A moment bootstrap for the Hubbard model of polythienoacene

An infinite chain of C2S units is modelled by one π orbital on each of the sites A, B (carbon); C (sulfur). Each cell's bonds, with the far end's cell offset in brackets, are of three types:
  α: A–B, with t = 2.6
  β: B–A(1), with t = 2.2
  γ: A–C, C–B(1), with t = 1.7
Coordination numbers are 3 for A and B, and 2 for C.

  H = −Σ_bonds t T_ij + Σ_sites (U/2) q_i²,

with T_ij = Σ_σ (c†_iσ c_jσ + h.c.) and q_i = n_i − Z_i. Here U = 4; Z = 1 on A and B; Z = 2 on C. Energies are in eV. There are n = 4/3 electrons per site, or 4 per cell, and e is the ground-state energy per site. Which families of operators raise the lower bound on e most?

Bounds on e are rounded outwards (lower ones down, upper ones up). Gaps and percentages come from the rounded bounds.

For any operators O_a, the matrix ⟨O_a† O_b⟩ is positive semidefinite. The expectation values (moments) of a ground state averaged over the symmetries of H obey this. So the least energy of all symmetric moments that do, and that have the given density, is a lower bound, which a sum of squares certifies. Sites are named by position, so B1 is site B of cell 1. The equations of motion
  [c↑(A1), H] = −2.2 c↑(B0) + 4(n↓(A1) − ½) c↑(A1) − 2.6 c↑(B1) − 1.7 c↑(C1),
  [c↑(C0), H] = −1.7 [c↑(A0) + c↑(B1)] − 4 c↑(C0) + 4(n↓(C0) − ½) c↑(C0)
suggest which O to try.

Positive density matrices on single bonds, kept throughout, give e ≥ −3.09290. At that optimum the amplitudes g = ⟨c†_i↑ c_j↑⟩ around site A have Σg² = 2 × 0.449² + 0.196² ≈ 0.442, above Pauli's limit ⟨n↑⟩(1 − ⟨n↑⟩) = 0.542 × 0.458 ≈ 0.248. Operators are taken from windows: those of radius 0 to 2, counted in bonds, around the sites B0 A1 hold 2, 6 and 11 sites. Taking as O every c_i and c†_i in the largest window gives −2.31315. That optimum has Σg² = 2 × 0.305² + 0.155² ≈ 0.210. The site is empty, spin up, spin down or doubly occupied with probabilities 0.047, 0.4125, 0.4125 and 0.128, for which Cauchy–Schwarz allows 0.4125(√0.047 + √0.128)² ≈ 0.136, so no state has these moments. Adding b_iσ = (2n_i,−σ − 1)c_iσ gives −1.98978. With windows of radius 0, 1 and 2 this bound is −3.09290, −2.22565 and −1.98978.

Upper bounds come from trial states. Uncorrelated sites, filled at random so as to minimize just the on-site terms, have energy 0. A Hartree–Fock state with no appreciable local spins and about equal densities on equivalent sites gives e ≤ −1.85466. Matrix-product states of bond dimension 16, 40 and 100 give e ≤ −1.90874, −1.92212 and −1.92262. A gap is the distance from a lower bound to −1.92262, relative to the energy 1.92262 gained over the uncorrelated sites.

Each round now tries every remaining family and keeps the best. One-site operators fill the window of radius 2, and the others that of radius 1, which has 5 bonds. Here a pair i, j is a bond; a triple i, j, k is any three connected sites; l is two bonds from i; ñ_i = n_i − 1; S is the spin. Adjoints and all spin components are included. The 3-site ρ is the density matrix of the sites A0 B0 A1, A0 B0 C0, B0 A1 C1 and A0 C0 B1. A ground state also has ⟨[H, O]⟩ = 0, which is tried for number-conserving O of low degree whose equation needs no new moments. Each entry is the rise of the rounded lower bound, in percent of the distance 0.06716 from −1.98978 to the upper bound, and 0 stands for anything under 0.05.
family | new moments at first | round 1 | round 2 | round 3 | round 4 | round 5 | round 6
{n_i, n_i², S_i, c†_i c_j} | 149 | 0 | 0 | 0.3 | 0.5 | 0.4 | 0
{c_i c_i, c_i c_j} | 47 | 0 | 0 | 0 | 1.6 | 0 | 0
ñ_i c_j | 100 | 8.5 | 2.8 | 2.8 | 5.5 | kept | kept
S_i c_j | 110 | 21.8 | kept | kept | kept | kept | kept
c†_i c_j c_j | 97 | 6.6 | 2.9 | 3.2 | kept | kept | kept
S_i S_j | 15 | 0 | 0 | 0 | 0 | 0 | 0
ñ_i ñ_j c_k | 391 | 0 | 0 | 0 | 0.3 | 0.2 | 0.2
c†_i c_l | 55 | 0 | 0 | 0 | 0 | 0 | 0
ñ_i c_l | 167 | 0.7 | 1.3 | 0.9 | 1.7 | 3.2 | kept
S_i c_l | 194 | 4.9 | 8.6 | kept | kept | kept | kept
3-site ρ | 269 | 5.5 | 2.2 | 2.5 | 3.6 | 2.6 | 1.2
⟨[H, O]⟩ = 0 | 0 | 3.8 | 1.5 | 0.6 | 1.0 | 1.4 | 0.8
Most of what ñ_i c_j offered in round 1 is also supplied by S_i c_j.

In the ladder each row adds to those above it. The last columns are some uncertified means at one optimum. Sums and limits use their unrounded values.
added | moments | largest matrix | seconds for this solve alone | lower bound | gap | q_i² on A and B | T_ij on α | T_ij on β | T_ij on γ | S_i·S_j on β | Σg² | its Cauchy–Schwarz limit
bonds only | 30 | 4 | <0.1 | −3.09290 | 61% | 0.414 | 1.796 | 1.796 | 0.784 | −0.376 | 0.442 | 0.240
c_i | 45 | 11 | 0.1 | −2.31315 | 20% | 0.175 | 1.221 | 1.221 | 0.618 | −0.558 | 0.210 | 0.136
b_i | 83 | 22 | 0.1 | −1.98978 | 3.5% | 0.366 | 1.305 | 1.012 | 0.651 | −0.300 | 0.197 | 0.228
S_i c_j | 193 | 32 | 0.2 | −1.97517 | 2.7% | 0.386 | 1.318 | 1.013 | 0.651 | −0.149 | 0.199 | 0.233
S_i c_l | 403 | 46 | 0.7 | −1.96937 | 2.4% | 0.391 | 1.324 | 1.006 | 0.652 | −0.136 | 0.199 | 0.234
c†_i c_j c_j | 546 | 56 | 1 | −1.96724 | 2.3% | 0.393 | 1.322 | 1.008 | 0.652 | −0.137 | 0.199 | 0.235
ñ_i c_j | 708 | 66 | 2 | −1.96357 | 2.1% | 0.397 | 1.324 | 1.007 | 0.654 | −0.137 | 0.200 | 0.236
ñ_i c_l | 920 | 80 | 3 | −1.96143 | 2.0% | 0.399 | 1.326 | 1.005 | 0.655 | −0.135 | 0.200 | 0.236
3-site ρ | 1046 | 80 | 4 | −1.96064 | 2.0% | 0.400 | 1.327 | 1.005 | 0.654 | −0.134 | 0.200 | 0.236
all the others at once | 1663 | 98 | 11 | −1.95993 | 1.9% | 0.403 | 1.326 | 1.015 | 0.650 | −0.134 | 0.201 | 0.237
A spin with three neighbours has Σ_j S_i·S_j ≥ −1.25. In the row 'c_i', site A holds a spin with probability 0.825, which allows −1.031, yet the sum is −1.138. The later rows respect this to 0.01 at that site.

From the bound −1.96064 after round 6, leaving out c_i costs 0.16291; b_i costs 0.02609; S_i c_j costs 0.00774; S_i c_l costs 0.00516; c†_i c_j c_j costs 0.00331; ñ_i c_j costs 0.00267; ñ_i c_l costs 0.00120; 3-site ρ costs 0.00079.

The gap 0.03731 of the best bound splits among the terms of H by the difference of their uncertified means:
term | coefficient per site | mean in the bound | in the best trial state | part of the gap
q_i² on A and B | 4/3 | 0.40344 | 0.40825 | 0.006
q_i² on C | 2/3 | 0.19939 | 0.21031 | 0.007
T_ij on α bonds | −13/15 | 1.32637 | 1.40527 | −0.068
T_ij on β bonds | −11/15 | 1.01503 | 0.87568 | 0.102
T_ij on γ bonds | −17/15 | 0.65020 | 0.65921 | −0.010

Result: −1.95993 ≤ e ≤ −1.92262 eV, a gap of 1.9%. The best mean-field energy found, −1.85466, is too high by 0.06796 to 0.10527.